A quantum dot of ten unit cubes in two layers

Layer 1:
· · · ·
A B C ·
D · · ·

Layer 2:
· · E F
G H I J
· · · ·

Layers are stacked along z, with x to the right and y up the page. Bound the lowest eigenvalue λ of the continuum −∇² in the union of A to J, with ψ = 0 on its surface. How is the kinetic energy shared between the directions?

Bounds, including the ranges in percent, are rounded outwards (lower ones down, upper ones up). Gaps and those ranges come from the printed bounds.

Enlarging the dot lowers λ, so the enclosing 4×3×2 box gives λ ≥ π²(1/16 + 1/9 + 1/4) ≥ 4.180. The ball of the same volume 10, with a radius just under 1.3366, lies lower too (Faber–Krahn), so λ ≥ π²/1.3366² ≥ 5.524. Along a wall-to-wall chord of length ℓ, the kinetic energy is at least π²/ℓ² per unit probability. Summed over the axis-parallel chords through a point, 1/ℓ² is 1/16 + 1/4 + 1/4 = 9/16 in I; 1/9 + 1/4 + 1/4 = 11/18 in A; 1/16 + 1/4 + 1 = 21/16 in G, H and J; 1/9 + 1/4 + 1 = 49/36 in B and C; 1/4 + 1/4 + 1 = 3/2 in E and F; 1/4 + 1 + 1 = 9/4 in D. So λ ≥ 9π²/16 ≥ 5.551.

A plane section, which costs at least its own lowest level (certified separately), can replace two of the chords. Each cube then pays for its section and for the chord normal to it.

normal | sections and their lower bounds | a cheapest cube | λ ≥
x | ADG, CEI 9.58; BH, FJ 12.33 | G: 9.58 + π²/16 | 10.19
y | ABCGHIJ 3.49; EF 12.33; D 19.73 | A: 3.49 + π²/4 | 5.95
z | EFGHIJ 4.69; ABCD 9.35 | G: 4.69 + π²/4 | 7.15

The inscribed 3×1×2 box ABCGHI gives λ ≤ 49π²/36 ≤ 13.44. A better trial state mixes the normalized ground states of three boxes, each extended by zero: u₁ on ABCGHI (3×1×2, level 13.44), u₂ on EFIJ (2×2×1, level 14.81) and u₃ on AD (1×2×1, level 22.21). Where they overlap, (∫uᵢuⱼ, ∫∇uᵢ·∇uⱼ) is (0.0671, 0.0973) for u₁u₂; (0.129, 0.779) for u₁u₃. These are rounded to the safe side, and ψ = 10u₁ + 4u₂ + u₃ has ∫ψ² ≥ 124.948 and ∫|∇ψ|² ≤ 1626.534, so λ ≤ 13.02.

Hersch's method gives each shared face its own number p, and adds p∫ψ² over that face to the energy on one side and −p∫ψ² on the other, which changes nothing in total. Each cube then separates into intervals with these Robin coefficients at their ends (∞ at walls), and λ is at least the lowest cube's level. The table gives each interval's two coefficients and its ground state, with rounded constants and coordinates measured within the cube, and adds up the exact levels, each rounded down.

cube | x ends: ground state | y | z | level ≥
A | (∞, −0.2): sin(1.43x) | (2.8, ∞): sin(2.43(1−y)) | (∞, 0.7): sin(1.92z) | 2.05 + 5.89 + 3.68 = 11.62
B | (0.2, −0.5): cosh(0.666x + 0.31) | (∞, ∞): sin(πy) | (∞, −0.1): sin(1.50z) | −0.45 + 9.86 + 2.26 = 11.67
C | (0.5, ∞): sin(1.84(1−x)) | (∞, ∞): sin(πy) | (∞, −1.5): sinh(1.29z) | 3.37 + 9.86 − 1.66 = 11.57
D | (∞, ∞): sin(πx) | (∞, −2.8): sinh(2.78y) | (∞, ∞): sin(πz) | 9.86 − 7.72 + 9.86 = 12.00
E | (∞, 1): sin(2.03x) | (−1.7, ∞): sinh(1.55(1−y)) | (∞, ∞): sin(πz) | 4.11 − 2.42 + 9.86 = 11.55
F | (−1, ∞): (1−x) | (−0.3, ∞): sin(1.35(1−y)) | (∞, ∞): sin(πz) | 1.82 + 9.86 = 11.68
G | (∞, −0.7): sin(0.921x) | (∞, ∞): sin(πy) | (−0.7, ∞): sin(0.921(1−z)) | 0.84 + 9.86 + 0.84 = 11.54
H | (0.7, −0.9): cosh(0.941x + 0.96) | (∞, ∞): sin(πy) | (0.1, ∞): sin(1.63(1−z)) | −0.89 + 9.86 + 2.66 = 11.63
I | (0.9, 1.4): cos(1.37x − 0.58) | (∞, 1.7): sin(2.22y) | (1.5, ∞): sin(2.17(1−z)) | 1.88 + 4.94 + 4.72 = 11.54
J | (−1.4, ∞): sinh(1.14(1−x)) | (∞, 0.3): sin(1.74y) | (∞, ∞): sin(πz) | −1.31 + 3.03 + 9.86 = 11.58

Hence λ ≥ 11.54, set by G and I, which beats the planes' 10.19. Subdividing tightens this. Each row below uses the optimal p on its grid for the lower bound, and Rayleigh–Ritz with piecewise triquadratic functions for the upper one. Graded parts grow as 1:3:5 from both ends.

parts per side | numbers p | functions | lower | upper | gap/upper | time
1 | 12 | 25 | 11.60 | 12.76 | 9.1% | 8 ms
2 equal | 168 | 387 | 11.92 | 12.59 | 5.3% | 40 ms
4 equal | 1632 | 4039 | 12.20 | 12.49 | 2.3% | 0.3 s
4 graded | 1632 | 4039 | 12.27 | 12.48 | 1.7% | 0.3 s
6 graded | 5832 | 14795 | 12.35 | 12.46 | 0.88% | 1.6 s

Let T be the ground state's kinetic energy along one axis. Multiplying that term by t is the same as dividing lengths along the axis by √t, and the new level is at most 12.46 + (t − 1)T.

axis | t | lower | upper | hence
x | 0.64 | 11.71 | 11.94 | T ≤ 2.09
x | 1.44 | 12.81 | 13.01 | T ≥ 0.795
y | 0.64 | 9.428 | 9.522 | T ≤ 8.43
y | 1.44 | 14.44 | 14.68 | T ≥ 4.50
z | 0.64 | 10.21 | 10.38 | T ≤ 6.25
z | 1.44 | 13.76 | 13.92 | T ≥ 2.95

With 12.35 ≤ λ ≤ 12.46, T is 6% to 17% of λ along x (the best trial state has 10.6%), 36% to 69% of λ along y (the best trial state has 56.3%) and 23% to 51% of λ along z (the best trial state has 33.1%).